Freezing one spin at a time: a lower bound for a 12-site piece of the triangular lattice in the attractive Hubbard model

The sites, with one orbital each, lie on a triangular grid:

 1   2
   3   4   5   6   7
         8       9
          10  11  12

The 17 nearest-neighbour bonds are 1–2–…–7, 10–11–12, 1–3, 2–4, 4–8, 5–8, 6–9, 7–9, 8–10, 9–11 and 9–12. The Hamiltonian is H = −t Σ hᵢⱼ + U Σ nᵢ↑nᵢ↓, where hᵢⱼ = Σσ (c†ᵢσ cⱼσ + h.c.) hops along a bond. Here t = 1 and U = −2, so energies are in units of t.

We bound E₀, the lowest energy of this finite lattice model with 12 electrons, from below using only 12×12 matrices.

Bounds are rounded outwards (lower ones down, upper ones up), unless marked “about”. Gaps and percentages come from the printed numbers.

The one-electron levels are −2.995, −2.613, −1.670, −1.414, −0.190, 0.393, 0.781, 1, 1.345, 1.414, 1.949 and 2, so 12 free electrons close a shell below a gap of 0.388. Minimizing the one-body part and the interaction separately gives about −28.98. From above, the best determinant found gives −23.471 and a Lanczos vector of spin 0 over 853,776 determinants gives E₀ ≤ −24.070, a correlation energy of 0.599.

Every multiplet has a state with six electrons of each spin. Write H = H↑ + H↓, where H↑ has the up spins' one-body terms and half of the interaction. The down electrons don't move in H↑ (a Falicov–Kimball model), so its minimum is found by freezing them on six sites, lowering those by 1, and filling the lowest six levels. H↓ has the same minimum. There are 924 patterns, in 672 symmetry classes, and all were bounded in interval arithmetic in 0.02 s. These are the lowest eight and the highest two. A bond is cut if just one of its ends holds a frozen electron.

frozen on | equivalent patterns | bonds cut | moving electrons there | energy ≥
{1, 4, 5, 7, 10, 12} | 1 | 13 | 4.22 | −12.4125
{1, 4, 5, 6, 10, 12} | 1 | 12 | 4.16 | −12.3353
{1, 4, 5, 7, 10, 11} | 1 | 12 | 4.16 | −12.3348
{1, 4, 6, 7, 10, 12} | 1 | 13 | 4.13 | −12.3056
{1, 4, 5, 6, 7, 10} | 1 | 10 | 4.01 | −12.3009
{1, 4, 5, 7, 9, 10} | 1 | 13 | 4.13 | −12.2990
{1, 4, 5, 9, 10, 12} | 1 | 13 | 4.14 | −12.2861
{1, 5, 6, 7, 10, 12} | 1 | 10 | 4.03 | −12.2820
{1, 2, 3, 6, 9, 11} | 1 | 8 | not unique | −11.4328
{2, 3, 6, 8, 9, 11} | 1 | 13 | not unique | −11.4312

With {1, 4, 5, 7, 10, 12} frozen, the filled levels are −3.535, −3.008, −2.216, −2, −1.152 and −0.502, and the next is 0.371. No pattern cuts more than its 13 bonds. Before rounding, the filled levels add up to the table's first energy, so E₀ ≥ 2×(−12.4125) = −24.8250. That closes 85% of the distance from −28.98 to the upper bound and leaves 126% of the correlation energy.

Nothing yet makes the frozen and the moving electrons share one density, as the two spins do at Sᶻ = 0 in any multiplet. Adding Σ wᵢ(nᵢ↑ − nᵢ↓) to H↑ and subtracting it from H↓ leaves H unchanged, and keeps the halves mirror images. A moving electron now pays wᵢ and a frozen one −wᵢ. The table gives mean densities per spin and site for the pattern above, each rounded on its own, and tuned values of w, with w₁ = 0.

equivalent sites | frozen | moving | trial state | w
1 | 1 | 0.76 | 0.73 | 0
2, 3 | 0 | 0.27 | 0.31 | 0.29
4 | 1 | 0.67 | 0.58 | 0.09
5 | 1 | 0.72 | 0.63 | 0.07
6 | 0 | 0.34 | 0.46 | 0.15
7 | 1 | 0.67 | 0.62 | 0.01
8 | 0 | 0.28 | 0.36 | 0.18
9 | 0 | 0.31 | 0.36 | 0.21
10 | 1 | 0.76 | 0.72 | −0.08
11 | 0 | 0.30 | 0.39 | 0.17
12 | 1 | 0.65 | 0.54 | 0.03

lowest patterns now | bonds cut | filled levels' sum ≥ | Σw over the pattern | energy ≥
{1, 4, 5, 7, 9, 10} | 13 | −11.8211 | 0.3 | −12.1211
{1, 4, 5, 9, 10, 12} | 13 | −11.8008 | 0.32 | −12.1208
{1, 2, 5, 9, 10, 12} | 12 | −11.6005 | 0.52 | −12.1205
{2, 6, 7, 8, 11, 12} | 12 | −11.2900 | 0.83 | −12.1200
{1, 2, 4, 5, 10, 12} | 10 | −11.7189 | 0.4 | −12.1189
{1, 2, 4, 5, 9, 10} | 12 | −11.5386 | 0.58 | −12.1186

So E₀ ≥ 2×(−12.1211) = −24.2422, and the gap shrinks by 77%, to 29% of the correlation energy. For other U and electron numbers N the same steps give:

U | N | a lowest pattern at w = 0 | bonds cut | E₀ ≥ | with tuned w | E₀ ≤ (determinant)
−4 | 12 | {1, 4, 5, 7, 10, 12} | 13 | −33.798 | −33.077 | −30.996
0.5 | 12 | {2, 3, 6, 8, 9, 11} | 13 | −15.823 | −15.488 | −15.408
2 | 12 | {2, 3, 6, 8, 9, 11} | 13 | −12.825 | −11.927 | −10.799
4 | 12 | {2, 3, 6, 8, 9, 11} | 13 | −9.798 | −8.946 | −6.266
8 | 12 | {2, 3, 6, 8, 9, 11} | 13 | −6.171 | −5.702 | −3.230
16 | 12 | {2, 3, 6, 8, 9, 11} | 13 | −3.297 | −3.159 | −1.623
−2 | 6 | {2, 8, 9} | 10 | −17.084 | −16.772 | −16.297
−2 | 8 | {2, 6, 8, 11} | 12 | −21.021 | −20.773 | −20.150
−2 | 10 | {1, 4, 6, 10, 12} | 13 | −23.219 | −22.994 | −22.208
−2 | 14 | {1, 4, 6, 7, 8, 10, 12} | 12 | −25.455 | −25.012 | −24.183
−2 | 16 | {1, 2, 3, 6, 7, 8, 10, 12} | 10 | −25.811 | −25.473 | −24.715
−2 | 18 | {1, 2, 3, 5, 6, 7, 10, 11, 12} | 9 | −25.881 | −25.548 | −24.956